A one-dimensional cluster A₂B₂C with contact forces

The real line holds two bosons A of mass 2, two bosons B of mass 9 and a fixed centre C. H = Σpᵢ²/2mᵢ + Σgᵢⱼδ(xᵢ − xⱼ) over ten pairs (ħ = 1), where g(AA) = −2, g(AB) = −1, g(AC) = −2, g(BB) = −4 and g(BC) = −1. Is A₂B₂C stable, and where is the bottom E of its spectrum?

Decimal bounds, including those on the margin of stability, are rounded outwards (lower ones down, upper ones up). Percentages come from the printed bounds.

A pair of reduced mass μ has the cusp exp(−κ|x|), with κ = −μg: κ(AA) = 2 × 1 = 2, κ(AB) = 1 × 18/11 = 18/11, κ(AC) = 2 × 2 = 4, κ(BB) = 4 × 9/2 = 18 and κ(BC) = 1 × 9 = 9. So A₂ is bound at −½ × 2 × 2 = −2, AB is bound at −½ × 18/11 × 1 = −9/11, AC is bound at −½ × 4 × 2 = −4, B₂ is bound at −½ × 18 × 4 = −36 and BC is bound at −½ × 9 × 1 = −9/2.

Share each particle's kinetic energy equally among its attractive pairs (four for A, four for B), which then have reduced masses μ(AA) = 4, μ(AB) = 72/11, μ(AC) = 8, μ(BB) = 18 and μ(BC) = 36. That gives E ≥ −Σμg²/2 = −2564/11 ≥ −233.0910.

Barta: E is at least the least Hψ/ψ of any positive ψ. The product ψ of the ten cusps cancels every δ, and decays in each gap at the rate a = Σκ of the pairs spanning it. With vᵢ = −∂ᵢ ln ψ/mᵢ, the 16 orderings up to reflection have
ordering | a | v | Hψ/ψ = −Σ½mv² | probability
AABBC | 102/11, 160/11, 421/11, 26 | −51/11, −29/11, −29/11, 15/11, 0 | −749/11 | 0.1117
AABCB | 102/11, 160/11, 421/11, 333/11 | −51/11, −29/11, −29/11, 0, 37/11 | −1217/11 | 0.0960
AACBB | 102/11, 160/11, 270/11, 333/11 | −51/11, −29/11, 0, −7/11, 37/11 | −893/11 | 0.1496
ABABC | 102/11, 399/11, 421/11, 26 | −51/11, −3, −1, 15/11, 0 | −785/11 | 0.0448
ABACB | 102/11, 399/11, 421/11, 333/11 | −51/11, −3, −1, 0, 37/11 | −1253/11 | 0.0385
ABBAC | 102/11, 399/11, 300/11, 26 | −51/11, −3, 1, 7/11, 0 | −8095/121 | 0.0629
ABBCA | 102/11, 399/11, 300/11, 102/11 | −51/11, −3, 1, 0, 51/11 | −10647/121 | 0.1763
ABCAB | 102/11, 399/11, 399/11, 333/11 | −51/11, −3, 0, 3, 37/11 | −1341/11 | 0.0406
ABCBA | 102/11, 399/11, 399/11, 102/11 | −51/11, −3, 0, 3, 51/11 | −15003/121 | 0.0663
ACABB | 102/11, 300/11, 270/11, 333/11 | −51/11, 0, 15/11, −7/11, 37/11 | −837/11 | 0.0798
ACBAB | 102/11, 300/11, 399/11, 333/11 | −51/11, 0, −1, 3, 37/11 | −945/11 | 0.0540
BAABC | 333/11, 399/11, 421/11, 26 | −37/11, −3, −1, 15/11, 0 | −8383/121 | 0.0137
BAACB | 333/11, 399/11, 421/11, 333/11 | −37/11, −3, −1, 0, 37/11 | −13531/121 | 0.0118
BABAC | 333/11, 399/11, 300/11, 26 | −37/11, −3, 1, 7/11, 0 | −713/11 | 0.0193
BACAB | 333/11, 399/11, 399/11, 333/11 | −37/11, −3, 0, 3, 37/11 | −14499/121 | 0.0062
BBAAC | 333/11, 270/11, 300/11, 26 | −37/11, 7/11, −15/11, 7/11, 0 | −55 | 0.0285
The least value, in ABCBA, proves E ≥ −15003/121 ≥ −123.9918. The probabilities go as 1/Πa, halved for ABCBA and BACAB with no separate mirror image, and averaging with their unrounded values gives E ≤ −87.3861.

The v need not be a gradient. Squaring ∂ᵢ + mᵢvᵢ proves E ≥ −max Σ½mv² whenever the separation speeds of two neighbours, before and after their exchange, add up to at least −2g: 4 for AA, 2 for AB, 4 for AC, 8 for BB and 2 for BC. The centre C keeps v = 0. The optimum rounds to this, with v reversed and negated in mirror images.
ordering | v | Σ½mv²
AABBC | −5.4, −3.4, −3.25, 0.75, 0 | 90.7825
AABCB | −4.92, −2.92, −2.32, 0, 2.75 | 90.98485
AACBB | −4.7, −2.7, 0, −0.32, 3.68 | 90.7816
ABABC | −5.15, −3.64, −1.79, 0.59, 0 | 90.91625
ABACB | −4.66, −2.85, −1.45, 0, 2.59 | 90.5558
ABBAC | −5.13, −3.79, 0.21, −0.17, 0 | 91.1827
ABBCA | −4.59, −3.46, 0.54, 0, 3.83 | 90.9214
ABCAB | −4.25, −2.34, 0, 2.55, 3.05 | 91.06645
ABCBA | −4.04, −2.54, 0, 2.54, 4.04 | 90.7076
ACABB | −4.04, 0, 1.3, 0.02, 4.02 | 90.7352
ACBAB | −4.02, 0, −0.34, 2.94, 3.81 | 90.64665
BAABC | −4.07, −3.58, −1.58, 0.47, 0 | 90.8489
BAACB | −3.39, −3.2, −1.2, 0, 2.47 | 90.8485
BABAC | −4.17, −3.51, 0.07, 0.02, 0 | 90.5926
BACAB | −2.89, −2.8, 0, 2.8, 2.89 | 90.8489
BBAAC | −4.38, −0.38, −1.96, 0.04, 0 | 90.8228
In ABBCA, for instance, AB has 1.13 + 0.87 = 2 with BABCA, BB has 2 × 4 = 8, BC has −0.54 + 2.54 = 2 with ABCBA and CA has 3.83 + 0.17 = 4 with ABBAC. Hence E ≥ −91.1827.

For an upper bound, let the rate in a gap depend freely on the two groups that it separates: a = 8.9 for A–AB₂C, 30.7 for B–A₂BC, 33.1 for C–A₂B₂, 14.8 for A₂–B₂C, 36.6 for AB–ABC, 32.6 for AC–AB₂, 29.5 for B₂–A₂C and 39.7 for BC–A₂B.
ordering | probability, rounded to sum to 1 | v | Σ½mv² | contacts Σga
AABBC | 0.1020 | −4.45, −2.95, −83/30, 11/15, 0 | 65.37 | −17.8 − 14.8 − 158.8 − 33.1 = −224.5
AABCB | 0.1100 | −4.45, −2.95, −83/30, 0, 307/90 | 115.3 | −17.8 − 14.8 − 39.7 − 30.7 = −103
AACBB | 0.1480 | −4.45, −2.95, 0, −2/15, 307/90 | 80.95 | −17.8 − 29.6 − 29.5 − 122.8 = −199.7
ABABC | 0.0412 | −4.45, −277/90, −1.55, 11/15, 0 | 67.25 | −8.9 − 36.6 − 39.7 − 33.1 = −118.3
ABACB | 0.0445 | −4.45, −277/90, −1.55, 0, 307/90 | 117.2 | −8.9 − 36.6 − 79.4 − 30.7 = −155.6
ABBAC | 0.0502 | −4.45, −277/90, 4/9, −0.25, 0 | 63.38 | −8.9 − 146.4 − 32.6 − 66.2 = −254.1
ABBCA | 0.1868 | −4.45, −277/90, 4/9, 0, 4.45 | 83.12 | −8.9 − 146.4 − 32.6 − 17.8 = −205.7
ABCAB | 0.0482 | −4.45, −277/90, 0, 2.95, 307/90 | 123.5 | −8.9 − 36.6 − 73.2 − 30.7 = −149.4
ABCBA | 0.0832 | −4.45, −277/90, 0, 277/90, 4.45 | 124.9 | −8.9 − 36.6 − 36.6 − 8.9 = −91
ACABB | 0.0672 | −4.45, 0, 1.55, −2/15, 307/90 | 74.65 | −17.8 − 65.2 − 29.5 − 122.8 = −235.3
ACBAB | 0.0541 | −4.45, 0, −4/9, 2.95, 307/90 | 81.75 | −17.8 − 32.6 − 36.6 − 30.7 = −117.7
BAABC | 0.0120 | −307/90, −2.95, −1.55, 11/15, 0 | 65.89 | −30.7 − 73.2 − 39.7 − 33.1 = −176.7
BAACB | 0.0129 | −307/90, −2.95, −1.55, 0, 307/90 | 115.8 | −30.7 − 73.2 − 79.4 − 30.7 = −214
BABAC | 0.0146 | −307/90, −2.95, 4/9, −0.25, 0 | 62.01 | −30.7 − 36.6 − 32.6 − 66.2 = −166.1
BACAB | 0.0070 | −307/90, −2.95, 0, 2.95, 307/90 | 122.1 | −30.7 − 73.2 − 73.2 − 30.7 = −207.8
BBAAC | 0.0181 | −307/90, 2/15, −1.55, −0.25, 0 | 54.91 | −122.8 − 29.5 − 65.2 − 66.2 = −283.7
The unrounded entries give E ≤ −88.7596, and sums of 3, 8 and 24 such functions, with identical particles told apart and then symmetrized, give −89.0861, −89.4837 and −89.7857 (2.5 s).

Against E ≤ −89.7857, relative gaps are 160% for shared kinetic energy, 38% for Barta and 1.2% for the unrounded v, whose bound is −90.8409 (40 ms). Uncertified, the optimum's multipliers (and the trial state) give probability 0.192 (0.189) to ABBCA, 0.149 (0.147) to AACBB and 0.124 (0.116) to AABCB, the trial state's three likeliest orderings, while ⟨δ⟩ is 4.91 (4.80) for AA, 6.45 (6.35) for AB, 7.31 (7.24) for AC, 20.22 (20.05) for BB and 17.95 (17.51) for BC.

The same bound on the fragments gives thresholds of at least −69.3159 for A + AB₂C, at least −58.2500 for A₂ + B₂C, at least −49.5200 for B₂ + A₂C, at least −47.4839 for C + A₂B₂, at least −43.2858 for AC + AB₂, at least −26.1890 for B + A₂BC, at least −12.7440 for AB + ABC and at least −9.3697 for BC + A₂B. So A₂B₂C is stable, by at least 20.4698, or about 23% of |E|.